A renormalized lower bound for a spin-½ chain with XXZ, XX and YY terms

Each site n ∈ ℤ has a spin ½, with Pauli matrices Xₙ, Yₙ, Zₙ, and

H = Σₙ [XₙXₙ₊₁Zₙ₊₂ − XₙXₙ₊₁ − 1.5 YₙYₙ₊₁].

Bound the ground-state energy per site, e, by consistent marginals that a matrix-product tensor compresses.

Bounds are rounded outwards (lower ones down, upper ones up). Gaps come from the printed numbers.

Take the matrix-product state with A(↑) = [[−6, 5], [−5, −2]] and A(↓) = [[9, 4], [−4, 3]]. On the entries 11, 12, 22 of a symmetric M, its transfer map M → ΣAMAᵀ is [[117, 12, 41], [−6, −2, 2], [41, −4, 13]], with leading eigenvalue 130.84. Contracting with the left and right fixed points [[0.741, 0.030], [0.030, 0.259]] and [[0.741, −0.030], [−0.030, 0.259]] (shown rounded) gives ⟨XₙXₙ₊₁Zₙ₊₂⟩ = −0.3344, ⟨XₙXₙ₊₁⟩ = 0.5221 and ⟨YₙYₙ₊₁⟩ = 0.6196, so e ≤ −1.7859. Bond dimension χ = 48 gives e ≤ −1.8574. The best product state found has −1.5000, which puts the correlation energy at about 0.3574. Gaps to −1.8574, in brackets below, are fractions of that.

Minimizing the energy over density matrices of a window whose left and right marginals agree gives e ≥ −2.620 on 3 sites (213%), −2.019 on 4 (45%), −2.017 on 5 (45%), −1.950 on 6 (26%), −1.922 on 7 (18%) and −1.919 on 8 (17%), the last in 10 s.

Beyond six sites, keep only ω = (1⊗W⊗1)ρ(1⊗W⊗1)ᵀ, of side 4χ², where W sends the inner spins to the product of their matrices: ↑↑ → [[11, −40], [40, −21]], ↑↓ → [[−74, −9], [−37, −26]], ↓↑ → [[−74, 37], [9, −26]], ↓↓ → [[65, 48], [−48, −7]], and so on. If R and L multiply in one more spin's matrix on the right and on the left, the next length's ω′ ⪰ 0 has tr_right ω′ = (1⊗R)ω(1⊗R)ᵀ and tr_left ω′ = (L⊗1)ω(L⊗1)ᵀ. The state is also averaged over the rotation by π about z, which the six-site ρ must respect. The true state meets all these conditions whatever the tensor, so each entry below is a lower bound on e. A column ends when it stalls, closes the gap or reaches a preset length.

sites | side of ρ | the tensor above | a χ = 3 tensor with energy −1.822 | a χ = 4 tensor with energy −1.836
8 | 256 | −1.919 (17%), 0.08 s | −1.919 (17%), 0.2 s | −1.919 (17%), 2 s
12 | 4096 | −1.895 (11%), 0.1 s | −1.882 (6.9%), 0.8 s | −1.881 (6.6%), 8 s
16 | 65536 | −1.891 (9.4%), 0.2 s | −1.875 (4.9%), 1 s | −1.872 (4.1%), 15 s
24 | 2²⁴ | −1.890 (9.1%), 0.3 s | −1.871 (3.8%), 3 s | −1.8656 (2.3%), 28 s
32 | 2³² | −1.890 (9.1%), 0.4 s | −1.870 (3.5%), 4 s | not run

Compression leaves a gap of 0.0082 at best in this table, 7.5 times smaller than the 0.0616 of eight full sites. A random χ = 2 tensor gives −1.927 (19%) on 12 sites. Altogether −1.8656 ≤ e ≤ −1.8574. The lower bound comes from the table's entry for 24 sites and χ = 4, and the upper from the state with χ = 48, by separate certificates that are not printed.

uncertified mean | optimum on 24 sites, χ = 4 | a trial state of large χ
XₙXₙ₊₁Zₙ₊₂ | −0.3523 | −0.3397
XₙXₙ₊₁ | 0.4071 | 0.4023
YₙYₙ₊₁ | 0.7374 | 0.7436